Bose–Hubbard model on the kagome lattice at filling 3

Each site of the infinite kagome lattice (corner-sharing triangles) holds any number of bosons, n = b†b. A site has 4 neighbours.
H = −Σ_⟨ij⟩ K_ij + Σ u_i, with K_ij = b_i†b_j + h.c. and u = 8n(n − 1).
Bound e, the lowest energy per site at mean density ⟨n⟩ = 3.

Bounds and percentage ranges are rounded outwards (lower ends down, upper ends up). Gaps and other percentages come from the printed numbers.

Anderson's bound writes H as a sum of overlapping cluster Hamiltonians h, each at least its lowest level. A chemical potential handles the density: replacing u by v = u − 33n shifts e by −99. Each h conserves N = Σ n, so small N can be diagonalized (levels at or near the minimum are rounded down, to certified floors). For the tail of large N, h is bounded by a sum of one-site floors, since ±K_ij ≤ n_i + n_j.
A bond has h = −K₁₂ + ¼(v₁ + v₂). On |3, 3⟩, |4, 2⟩, |5, 1⟩, |6, 0⟩ (symmetrized) it is [−51/2, −2√6, 0, 0; −2√6, −43/2, −√10, 0; 0, −√10, −19/2, −√6; 0, 0, −√6, 21/2]. For N = 0…6 the lowest levels are 0, −9.25, −17.328, −23.042, −27.057, −28.945, −28.9582. For whole n the floor is 2n² − 11.25n ≥ 2.7n − 23.85 on each end, so h ≥ 2.7N − 47.7, which is at least −28.8 from N = 7 on. So e ≥ 99 + 2 × (−28.9582) ≥ 41.083.

For the star of bonds around a site, let h be 0.6u − 22.7n at the centre, plus the mean of 0.4u − 13.8n − 2K over its 4 neighbours. For N = 0…17 the lowest levels are 0, −22.752, −36.004, −41.182, −45.431, −49.308, −52.864, −56.047, −58.747, −61.052, −62.997, −64.564, −65.708, −66.457, −66.8319, −66.826, −66.42, −65.622, and none is below −64.444 from there to N = 20. For whole n the floor is 4.8n² − 29.5n ≥ 2n − 51.3 on the centre and 0.8n² − 4.75n ≥ 2n − 14.2 on each of 4 tips, so h ≥ 2N − 108.1, which is at least −66.1 from N = 21 on. The stars add up to H with u replaced by u − 36.5n, so e ≥ 109.5 − 66.8319 ≥ 42.668.

Trial states bound e from above. The best Gutzwiller product of one-site states that was found has probabilities P(0), P(1), … ≈ <0.001, 0.009, 0.208, 0.571, 0.196, 0.015, 0.001, <0.001, … with |⟨b⟩| = 1.45. From its unrounded amplitudes, on-site energy 52.025 and hopping −8.467 give e ≤ 43.558. Products of clusters of 2 sites, holding 1/4 of the bonds, give 43.491. Those of 3 sites, holding 1/2 of the bonds, give 43.398.

In the table, a cluster's bonds first have equal weights within a class, each with its share of its ends. Then each u, n and bond gets its own weight. The chemical potential is optimized for every entry. Sectors up to the listed N are certified one by one, on symmetric states, which hold the lowest level by Perron–Frobenius. A star's rim is the bonds among its tips. Gaps from the reweighted bounds to 43.398 are relative to T = 8.55, the size of the hopping energy in the cluster product.
clusters | sites | N ≤ | states in the largest sector | e ≥ (equal) | e ≥ (reweighted) | gap | seconds
bonds | 2 | 24 | 13 | 41.083 | 41.083 | 27% | 0.06
triangles | 3 | 12 | 19 | 42.017 | 42.017 | 16% | 0.04
stars | 5 | 24 | 1292 | 42.639 | 42.676 | 8.4% | 0.9
stars with their rims | 5 | 24 | 2982 | 42.549 | 42.676 | 8.4% | 2

Once averaged over the lattice's symmetries, a state has the same ⟨n⟩, ⟨u⟩ and ⟨K⟩ throughout each class, and reweighting exploits that. The optimum of the equally weighted stars with their rims has these uncertified averages:
part | averages | its best share of the class's u or K
α: 1 site of degree 4 | ⟨n⟩ = 3.00, ⟨u⟩ = 51.81 | 0.60
β: 4 sites of degree 2 | ⟨n⟩ = 3.00, ⟨u⟩ = 51.41 | 0.40
4 bonds α–β | ⟨K⟩ = 4.42 | 0.99
2 bonds β–β | ⟨K⟩ = 4.64 | 0.01
After reweighting, ⟨u⟩ = 51.63 on sites and ⟨K⟩ = 4.48 on bonds. Leaving the weights of n, of u or of the bonds unoptimized gives 42.576, 42.569 or 42.559. With all weights free, also making equivalent sites agree on every P(n) up to n = 6 adds nothing visible. At the reweighted optimum (42.676) the 5-site cluster has N = 15, and P(n) ≈ <0.001, 0.007, 0.194, 0.602, 0.186, 0.011, <0.001, … on a site of degree 4, against <0.001, 0.009, 0.205, 0.577, 0.195, 0.014, <0.001, … in the cluster product. Thus 42.676 ≤ e ≤ 43.398, and the Gutzwiller bound is too high by 1.8% to 11% of T.

With the hopping scaled by s, using reweighted stars with their rims:
s | e ≥ | Gutzwiller e ≤ | its largest |⟨b⟩|
1/4 | 47.732 | 48.000 | 0
1/2 | 46.627 | 47.255 | 1.19
3/4 | 44.815 | 45.571 | 1.37
5/4 | 40.368 | 41.366 | 1.50
3/2 | 37.952 | 39.055 | 1.54
2 | 32.906 | 34.193 | 1.58
As e is concave in s, the true hopping energy at s = 1 is at least (32.906 − 43.398)/1 = −10.492 and at most (43.398 − 46.627)/0.5 = −6.458.